Making a bootstrap see the offset charge of a loop of three Josephson junctions

Superconducting islands 1 and 2 and the ground, 0, are joined by the junctions 1–0, 1–2 (flux phase π) and 2–0 (area 0.75). A junction of the default area, 1, has capacitance C and Josephson energy 0.5, in units of e²/2C. A further capacitance C joins 1–2. H = 4(n − g)ᵀc⁻¹(n − g) + V, where c is the capacitance matrix in units of C, nⱼ = −i ∂/∂φⱼ counts Cooper pairs, with no cut-off, the offset charges are g = (0.25, 0.5), and
  V = −0.5 cos φ₁ − 0.375 cos φ₂ + 0.5 cos(φ₁ − φ₂).
Bound the ground energy E₀.

Bounds, including those on the charging energy, ε and the shift, are rounded outwards (lower ones down, upper ones up). Gaps and percentages come from the printed numbers.

Here c = [3, −2; −2, 2.75], so the charging energy at g = 0 is (44n₁² + 64n₁n₂ + 48n₂²)/17. With the offsets it is (176n₁² + 256n₁n₂ + 192n₂² − 216n₁ − 256n₂ + 91)/68. With uⱼ = exp(iφⱼ), n − g has the same commutators as n, so squares alone can't prove more than the ground energy at g = 0. But charges are integers, which makes each of these products P nonnegative:
  n₁(n₁ − 1), n₂(n₂ − 1), (n₁ + n₂)(n₁ + n₂ − 1), (n₁ − n₂)(n₁ − n₂ + 1)

Subtracting
  1.1n₂(n₂ − 1) + 0.7(n₁ + n₂)(n₁ + n₂ − 1)
leaves the charging energy (642n₁² + 804n₁n₂ + 348n₂² − 842n₁ − 668n₂ + 455)/340, which is at least 0.3749 for all real n. Its offset can only raise the energy, so E₀ ≥ 0.3749 + min ε, where ε is the local energy of any exp F under (321n₁² + 402n₁n₂ + 174n₂²)/170 + V. Take
  F = 0.2 cos φ₁ + 0.2 cos φ₂ − 0.45 cos(φ₁ − φ₂)
  ∂₁F = −0.2 sin φ₁ + 0.45 sin(φ₁ − φ₂)
  ∂₂F = −0.2 sin φ₂ − 0.45 sin(φ₁ − φ₂)
  ε = (−15453 − 18584 cos φ₁ − 14520 cos φ₂ + 5136 cos 2φ₁ + 6432 cos(φ₁ + φ₂) + 28088 cos(φ₁ − φ₂) + 2784 cos 2φ₂ − 8640 cos(2φ₁ − φ₂) + 1944 cos(φ₁ − 2φ₂) + 7533 cos(2φ₁ − 2φ₂))/136000
A sum of squares proves ε ≥ −0.32, so E₀ ≥ 0.0549. On the charge states (−1, 1), (−1, 2), (0, 0), (0, 1), (1, 0),
  H = [163/68, −0.1875, 0.25, −0.25, 0; −0.1875, 227/68, 0, 0.25, 0; 0.25, 0, 91/68, −0.1875, −0.25; −0.25, 0.25, −0.1875, 27/68, 0.25; 0, 0, −0.25, 0.25, 0.75],
and the vector (0.1, −0.07, 0.04, 1, −0.46) gives E₀ ≤ 0.230.

Level L imposes ⟨O†O⟩ ≥ 0 on products of up to L of V's exponentials, or up to L − 1 and one charge, and ⟨O†PO⟩ ≥ 0 on products of up to L − 1. The duals are checked exactly. The gap is the distance to the best upper bound, relative to the shift E₀(g) − E₀(0) ≈ 0.333.

L | free moments | lower bound without P | with P | gap | seconds
1 | 20 | −0.20 | 0.07 | 0.42 | 0.03
2 | 98 | −0.1230 | 0.2097 | 0.0055 | 0.4
3 | 248 | −0.121945 | 0.211509 | 4.5×10⁻⁵ | 9

A trial state with all |nⱼ| ≤ 15 gives E₀ ≤ 0.211524. At g = 0, the last bound without P and a similar trial state put E₀(0) in [−0.121945, −0.121933], so the shift lies in [0.333442, 0.333469]. At level 2 the heaviest term with P is about 0.93 O†PO, with P = (n₁ + n₂)(n₁ + n₂ − 1) and O ≈ 1 − 0.1u₁ − 0.1u₁u₂⁻¹ − 0.1u₁⁻¹u₂, rounded to tenths and without any smaller terms.

kept at level 2 (selected cases) | lower bound | part of the full gain
no P | −0.1230 | 0%
only ⟨P⟩ ≥ 0 | 0.1474 | 81.3%
only single islands' P | 0.1028 | 67.9%
only P = n₁(n₁ − 1) | −0.0518 | 21.4%
only P = n₂(n₂ − 1) | 0.1011 | 67.4%
only P = (n₁ + n₂)(n₁ + n₂ − 1) | 0.0108 | 40.2%
everything | 0.2097 | 100%

The last optimum without P has ⟨n⟩ = g, and its least ⟨P⟩ is ⟨n₂(n₂ − 1)⟩ = −0.21, which no integer charge allows.

As the first offset varies:

g₁ | E₀, from level 2 and a trial state
0 | [0.4722, 0.4787]
0.1 | [0.3656, 0.3690]
0.2 | [0.2530, 0.2553]
0.3 | [0.1754, 0.1769]
0.4 | [0.13195, 0.13282]